An acceptor in a spherical valence band under uniaxial strain

The Luttinger parameters are γ₁ = 1 and γ₂ = γ₃ = 0.25. With spin-3/2 matrices J, in effective atomic units, H = 0.8125p² − 0.25(p·J)² − 0.25J_z² − 1/r. Enclose E, the lowest level with F_z = L_z + J_z = 3/2 and even parity, in the 3D continuum.

Bounds are rounded outwards (lower ones down, upper ones up). Gaps and percentages come from the printed numbers.

The bands' inverse masses are 0.5 and 1.5. At p = 0 the states J_z = 3/2, 1/2, −1/2, −3/2 have energies −0.5625, −0.0625, −0.0625 and −0.5625, so the lowest edge is E₀ = −0.5625. The kinetic energy is ½p·Gp for a 12×12 matrix G, whose symmetric choice has eigenvalues 0 (×4), 1.25 (×6) and 2.25 (×2). The momenta commute, so ½iε_abc J_c can be added to G_ab for free, which makes them 0.5 (×10) and 3.5 (×2).

The kinetic energy is at least 0.25p², and the sector's lowest Coulomb level has n = 1, so E ≥ −1/(2·0.5·1²) − 0.5625 ≥ −1.5625. From above, the trial function e^(−λr) with nℓ, m, spin = 1s, 0, 3/2 has ⟨H⟩ = 0.5λ² − λ − 0.5625, and λ = 1 gives E ≤ −1.0625.

To prove E ≥ ε, show that H − ε has no negative eigenvalue. For a share t of the kinetic energy, write H − ε = [t(p² + λ²)/2 − 1/r] + W. The bracket is diagonal in the Sturmians, which are Coulomb functions with the common exponent λ and ⟨1/r⟩ = 1. Its entries are tλn − 1, with n = radial nodes + ℓ + 1, so only the first few are negative. W is a sum of squares ‖Xψ‖². Projecting each Xψ on a few Sturmians can only lower it, and leaves a finite matrix (Bazley–Fox).

Take t = 0.49, λ = 1.7 and ε = −1.2706, so that W = ½p·(G − 0.49)p + diag(0.00005, 0.50005, 0.50005, 0.00005). Drop the last term, which is positive. Let c₁ to c₁₀ be ψ's coefficients on (nℓ, m, spin) = (1s, 0, 3/2), (2s, 0, 3/2), (3s, 0, 3/2), (3d, 2, −1/2), (3d, 1, 1/2), (3d, 0, 3/2), (4s, 0, 3/2), (4d, 2, −1/2), (4d, 1, 1/2), (4d, 0, 3/2). The bracket is nonnegative on all others, and on these it gives
  −0.167c₁² + 0.666c₂² + 1.499c₃² + 1.499c₄² + 1.499c₅² + 1.499c₆² + 2.332c₇² + 2.332c₈² + 2.332c₉² + 2.332c₁₀².
Projected on n ≤ 3, the term in p·(G − t)p adds
  0.3902(c₁ + (√2/3)c₂ − (√3/3)c₃ + 1.132c₄ − 1.132c₅ + (50√6/153)c₆ − (1/3)c₇ + 0.4622c₈ − 0.4622c₉ + 0.3268c₁₀)²
  + 0.4335(c₂ − (√2/2)c₇ + (50/51)c₈ − (50/51)c₉ + (25√2/51)c₁₀)²
  + 0.02020(c₄ − (50/101)c₅ + (25√2/101)c₆ + (√6/6)c₈ − 0.2021c₉ + 0.1429c₁₀)²
  + 0.01525(c₅ − 0.2341c₆ + (√6/6)c₉ − 0.09559c₁₀)²
  + 0.01189(c₆ + (√6/6)c₁₀)²
  + 0.01683(c₈ − (50/101)c₉ + (25√2/101)c₁₀)²
  + 0.01271(c₉ − 0.2341c₁₀)²
  + 0.009907(c₁₀)².
The sum has the diagonal 0.223, 1.19, 1.63, 2.02, 2.02, 1.76, 2.59, 2.85, 2.85, 2.60. Eliminating c₁₀ down to c₁ gives the pivots 2.60, 2.80, 2.73, 2.50, 1.75, 1.92, 1.83, 1.57, 0.968, 0.027. With no negative pivots, E ≥ −1.2706.

Now every square is projected on n ≤ N + 1 and ℓ ≤ max ℓ + 1. The upper bound is Rayleigh–Ritz's on n ≤ N, with its own λ, and both are checked in interval arithmetic.
N | max ℓ | functions | λ | t | lower | upper | gap/binding | seconds, given λ
1 | 0 | 1 | 1.7 | 0.47 | −1.257 | −1.06 | 0.32 | 0.08
2 | 1 | 2 | 1.6 | 0.49 | −1.208 | −1.06 | 0.24 | 0.08
3 | 2 | 6 | 1.6 | 0.49 | −1.191 | −1.170 | 0.034 | 0.08
5 | 4 | 18 | 1.6 | 0.48 | −1.1845 | −1.1787 | 0.0094 | 0.09
7 | 5 | 34 | 1.6 | 0.48 | −1.1824 | −1.18008 | 0.0038 | 0.09
10 | 6 | 74 | 1.6 | 0.48 | −1.18124 | −1.18036 | 0.0014 | 0.2
14 | 7 | 122 | 1.6 | 0.48 | −1.18080 | −1.180449 | 5.7e-4 | 0.2
20 | 8 | 242 | 1.6 | 0.48 | −1.18060 | −1.180472 | 2.1e-4 | 0.3
28 | 10 | 442 | 1.6 | 0.48 | −1.180525 | −1.180476 | 7.9e-5 | 0.8
36 | 12 | 698 | 1.6 | 0.48 | −1.180501 | −1.180476 | 4.0e-5 | 2
The binding energy obeys 0.617976 ≤ E₀ − E ≤ 0.618001, and relative gaps use its lower end. The earlier lower bounds fall short of the best upper one by 62% (heaviest mass) and 15% (the worked projection).

Keeping only the lowest angular momenta, at N = 20 and the same λ, with t searched afresh:
max ℓ | its weight in ψ at N = 36 (uncertified) | lower | upper
0 | 0.9290 | −1.217 | −1.06
2 | 0.0708 | −1.18065 | −1.18026
4 | 1.2e-4 | −1.18060 | −1.180472
6 | 1.6e-7 | −1.18060 | −1.180472

The best Ritz function's moments (uncertified), with the first trial's in brackets, are ⟨1/r⟩ ≈ 1.28 (1.00), ⟨r⟩ ≈ 1.21 (1.50), ⟨p²⟩ ≈ 1.93 (1.00), ⟨J_z⟩ ≈ 1.43 (1.50) and ⟨J_z²⟩ ≈ 2.16 (2.25).

Varying the coefficient of J_z²:
coefficient of J_z² | E₀ | binding at least | at most
0 | 0 | 0.64926 | 0.64932
−0.125 | −9/32 | 0.63101 | 0.63107
−0.25 | −0.5625 | 0.61797 | 0.61801
−0.5 | −1.125 | 0.60044 | 0.60050
−1 | −2.25 | 0.58107 | 0.58113

The sector's lowest level of H + gJ_z² is concave in g, and its slope is the mean ⟨J_z²⟩. So the chords between lower bounds at ±g and E ≤ −1.180476 enclose that mean.
g | lower at g | lower at −g | mean ≥ | ≤
0.07 | −1.029810 | −1.332185 | 2.152 | 2.168
0.007 | −1.165383 | −1.195629 | 2.1561 | 2.1648
0.0008 | −1.178773 | −1.182229 | 2.128 | 2.192